Lehmann's bounds on two ¹A₁ levels of two electrons on charges 1, 1/2, 1/2 and 1/2 (square, R = 3 bohr)

Two electrons move in the continuum around fixed point charges: X(1), X(2), X(3) and X(4) go round a square of side R, where R = 3. In atomic units Ĥ = h₁ + h₂ + 1/r₁₂, with h = −∇²/2 − 1/r_X(1) − (1/2)/r_X(2) − (1/2)/r_X(3) − (1/2)/r_X(4). Energies omit the Coulomb energy among the centres, 2·(1/4)/3 + 2·(1/2)/3 + (1/4)/4.243 + (1/2)/4.243 ≈ 0.677. The point group is C2v, with X(1) at (0, 0, 1.70), X(2) at (0, 2.12, −0.42), X(3) at (0, 0, −2.55) and X(4) at (0, −2.12, −0.42). In the sector ¹A₁ (totally symmetric), the levels are E₀ ≤ E₁ ≤ …, with each multiplet counted once. Enclose the lowest few together.

Energy bounds are rounded outwards (lower ones and ρ down, upper ones up), and certified gaps are rounded up. The height above E₀ and its percentage come from the printed bounds.

The states of h below −0.148 are counted by the eigenvalues above 1 of its Birman–Schwinger kernel. Expanding that in 1540 Sturmians, with a bound on the rest, shows that eigenvalue number 30 is at most 0.962, so there are only 29: 12×a₁ + 7×b₂ + 7×b₁ + 3×a₂. Gaussian orbitals |i⟩ approximate those, and 5×a₁ + 3×b₂ + 2×b₁ + a₂ more allow for correlation. Bounds on their residuals prove h ≥ Σ eᵢ|i⟩⟨i| − 0.148(1 − P), where P projects on all 40. These are the main ones used below, with their radius about the centre of charge, their mean inverse distance from each kind of centre (which shows where they sit) and their e:

orbital | √⟨r²⟩ | ⟨1/r_X(1)⟩ | ⟨1/r_X(2)⟩ | ⟨1/r_X(3)⟩ | e
1a₁ | 2.15 | 0.92 | 0.38 | 0.28 | −0.9769
2a₁ | 2.83 | 0.45 | 0.39 | 0.53 | −0.6894
3a₁ | 3.9 | 0.32 | 0.34 | 0.43 | −0.4239
4a₁ | 4.9 | 0.31 | 0.24 | 0.22 | −0.4014
5a₁ | 5.2 | 0.24 | 0.24 | 0.22 | −0.3146
6a₁ | 6.1 | 0.22 | 0.20 | 0.23 | −0.3045

Without repulsion a configuration has its bare energy, the sum of its e. A state with an electron outside P is only known to lie above −0.9769 − 0.148 = −1.1249, a ceiling on every bound from these orbitals. Bazley's projection restores part of the repulsion: by Cauchy–Schwarz, 1/r₁₂ is at least the operator that is (Q r₁₂ Q)⁻¹ on a set Q of configurations and 0 elsewhere, so that replacement lowers every level.

Alone in Q, a configuration is lifted by 1/⟨r₁₂⟩, which is less than its true ⟨1/r₁₂⟩, while the others stay at their bare energies. The lowest few are:

sector | configuration | bare | ⟨r₁₂⟩ | bare + 1/⟨r₁₂⟩ | ⟨1/r₁₂⟩
¹A₁ | (1a₁)² | −0.9769 − 0.9769 = −1.9538 | 2.332 | −1.52 | 0.582
¹A₁ | 1a₁ 2a₁ | −0.9769 − 0.6894 = −1.6663 | 3.172 | −1.35 | 0.446
¹A₁ | 1a₁ 3a₁ | −0.9769 − 0.4239 = −1.4008 | 4.362 | −1.17 | 0.310
¹A₁ | (2a₁)² | −0.6894 − 0.6894 = −1.3788 | 3.461 | −1.09 | 0.389
¹A₁ | 1a₁ 4a₁ | −0.9769 − 0.4014 = −1.3783 | 4.531 | −1.16 | 0.311
¹A₁ | 1a₁ 5a₁ | −0.9769 − 0.3146 = −1.2915 | 5.295 | −1.10 | 0.241
¹A₁ | 1a₁ 6a₁ | −0.9769 − 0.3045 = −1.2814 | 6.059 | −1.12 | 0.210

That projection supplies a ρ ≤ Eₙ. Take the lowest n Ritz functions ψ of K correlated Gaussians, with upper bounds λ and residuals r = (Ĥ − λ)ψ. If their matrix of (Ĥ − x)(Ĥ − ρ) has k negative eigenvalues, then at least k levels lie between x and ρ, so Eₙ₋ₖ > x. That is Lehmann's bound. Even with half its kinetic energy, h is certified to stay above −1.57. So with T the electrons' kinetic energy and any s > 0, Ĥ + c ≥ (T + s)/2 for c = 3.14 + s/2. Dividing the product by Ĥ + c gives a weighted bound, in which (ρ + c)μ takes the place of ‖r‖² when x is near λ, for a certified μ ≥ 2⟨r|(T + s)⁻¹|r⟩. For comparison, "one by one" estimates the gap from applying that to single functions from the top down, each taking as its ρ the better of the result for the level above and Bazley's bound on it.

¹A₁ has 17·18/2 (a₁⊗a₁) + 10·11/2 (b₂⊗b₂) + 9·10/2 (b₁⊗b₁) + 4·5/2 (a₂⊗a₂) = 263 configurations. With Q made from the lowest orbitals:

orbitals | size of Q | E₀ ≥ | E₁ ≥ | E₂ ≥
1 | 1 | −1.6663 | −1.5250 | −1.4008
2 | 3 | −1.5350 | −1.4008 | −1.3783
3 | 4 | −1.5325 | −1.4008 | −1.3783
4 | 5 | −1.5313 | −1.4008 | −1.3783
6 | 12 | −1.5259 | −1.3101 | −1.2915
9 | 21 | −1.5253 | −1.3077 | −1.2814
13 | 34 | −1.5243 | −1.3068 | −1.1963
29 | 140 | −1.5223 | −1.3050 | −1.1590
34 | 199 | −1.5174 | −1.3016 | −1.1568
40 | 263 | −1.5131 | −1.2952 | −1.1558

Take n = 2, ρ = −1.156, s = 1 and c = 3.64. In brackets is each Ritz value's gap to its weighted lower bound, with both rounded outwards:

K | λ₀ | λ₁ | seconds
8 | −1.488 (0.307) | −1.266 (0.418) | 0.6
16 | −1.500 (0.061) | −1.278 (0.211) | 1.3
32 | −1.5034 (0.0150) | −1.283 (0.051) | 2.6
64 | −1.5042 (0.0029) | −1.2843 (0.0097) | 6.8
128 | −1.50443 (0.00045) | −1.2845 (0.0014) | 23
256 | −1.504461 (0.000060) | −1.28454 (0.00021) | 84

At K = 256, the certified gaps compare with the estimates from the matrix's diagonal alone:

level | ‖r‖²/(ρ − λ) | unweighted gap | μ(ρ + c)/(ρ − λ) | weighted gap | one by one
E₀ | 0.00830/0.348461 ≈ 0.024 | 0.024 | 8.27×10⁻⁶·2.484/0.348461 ≈ 5.9×10⁻⁵ | 0.000060 | 8.9×10⁻⁵
E₁ | 0.00896/0.12854 ≈ 0.070 | 0.070 | 1.02×10⁻⁵·2.484/0.12854 ≈ 0.00020 | 0.00021 | 0.00020

level | leading configurations (uncertified) | best enclosure | height above E₀
E₀ | (1a₁)² 74%, 1a₁ 2a₁ 18% | [−1.504521, −1.504461] | —
E₁ | 1a₁ 2a₁ 55%, 1a₁ 3a₁ 20% | [−1.28475, −1.28454] | [0.219711, 0.219981] (±0.061%)